The transverse-field Ising model on a 10-site fragment of the triangular lattice, at Γ = 0.5

With Pauli matrices on 10 sites, H = C − Γ Σ Xᵢ and C = Σ J ZᵢZⱼ over 12 bonds:
J = 1 on 1–2, 1–3, 2–3, 3–4, 4–5, 4–8, 5–6, 5–9, 6–9, 7–8, 7–10, 8–10
Bound the lowest energy E₀.

Bounds are rounded outwards (lower ones down, upper ones up), and the values g(b) are rounded down before they are summed. Errors come from the printed bounds.

C is least, −6, in 54 configurations, such as {3,5,8} down, which frustrates 1–2, 6–9, 7–10. So −6 − 10×0.5 = −11 ≤ E₀ ≤ −6. Give each site half of its bonds' energy, of size at most ½Σ|J|. Xᵢ anticommutes with that, so E₀ ≥ −6×√(0.5² + 1²) − 4×√(0.5² + 1.5²) ≥ −13.033. That ignores frustration. Sharing out only 0.25C, and bounding the rest by C's minimum, E₀ ≥ −0.75×6 − 6×√(0.5² + 0.25²) − 4×√(0.5² + 0.375²) ≥ −10.355.

No off-diagonal element is positive, so E₀ ≥ min Hψ/ψ over configurations, for any ψ > 0 (Barta). Take ψ = r^(C/2) with r = 0.56. If flipping site i raises C by 2bᵢ, then Hψ/ψ = Σ g(bᵢ) with g(b) = −b/2 − 0.5×0.56ᵇ, which is at least −1.588 at b = 3, −1.157 at 2, −0.78 at 1, −0.5 at 0, −0.393 at −1, −0.595 at −2, −1.348 at −3. The worst configuration at each value of C:
C | configurations | down spins of the worst | Hψ/ψ
−6 | 54 | {3,5,8} | 4g(3) + 6g(0) ≥ −9.352
−4 | 162 | {3,5,7} | 2g(3) + g(2) + g(1) + 5g(0) + g(−1) ≥ −8.006
−2 | 216 | {1,2,3,5,8} | 3g(3) + 4g(0) + g(−1) + 2g(−2) ≥ −8.347
0 | 216 | {3,5} | 2g(3) + g(1) + 4g(0) + 2g(−2) + g(−3) ≥ −8.494
2 | 180 | {1,5} | g(3) + g(2) + 3g(0) + 2g(−1) + 2g(−2) + g(−3) ≥ −7.569
4 | 108 | {1,6} | 2g(2) + 2g(0) + 2g(−1) + 2g(−2) + 2g(−3) ≥ −7.986
6 | 56 | {3} | g(3) + 2g(0) + g(−1) + 4g(−2) + 2g(−3) ≥ −8.057
8 | 24 | {1} | g(2) + g(0) + g(−1) + 4g(−2) + 3g(−3) ≥ −8.474
10 | 6 | {1,2,3} | 2g(−1) + 6g(−2) + 2g(−3) ≥ −7.052
12 | 2 | {} | 6g(−2) + 4g(−3) ≥ −8.962
So Barta's bound is E₀ ≥ −9.352.

The eigenvector certifies −8.60150 ≤ E₀ ≤ −8.60149. It has mean X ≈ 0.62, and weight ≈ 0.84 on the 54 minima of C. Optimized Barta and Rayleigh bounds, with sizes counted after symmetry, and errors from that upper end relative to the 2.60149 that it gains below −6:
  log ψ ∝ C (1 parameter): −9.344 (29%) and −8.337 (10%)
  a weight per bond (3 parameters): −9.031 (17%) and −8.498 (4.0%)
  + ZᵢZⱼ at distance 2 (5 parameters): −8.816 (8.2%) and −8.579 (0.86%)
  + all ZᵢZⱼ (7 parameters): −8.773 (6.6%) and −8.586 (0.60%)
  + any function of each bᵢ (9 parameters): −8.685 (3.2%) and −8.5937 (0.30%)
Minimizing ⟨H⟩ subject only to ⟨O†O⟩ ≥ 0 needs no enumeration. It gives −9.117 (20%; 24 moments) with O spanned by 1 and single Paulis, −8.954 (14%; 41 moments) with bond ZZ too and −8.614 (0.48%; 167 moments, 0.2 s) with all bond strings.

The two simple lower bounds at other fields, each retuned, with wC shared out among the sites and the rest bounded by C's minimum:
Γ | w | anticommutation ≥ | r | Barta ≥ | E₀ ≤
0.25 | 0.1 | −8.19 | 0.44 | −7.59 | −7.17
1 | 0.45 | −14.71 | 0.685 | −13.29 | −12.25
3 | 1 | −32.40 | 0.8572 | −31.56 | −30.88
10 | 1 | −100.75 | 0.9522 | −100.54 | −100.28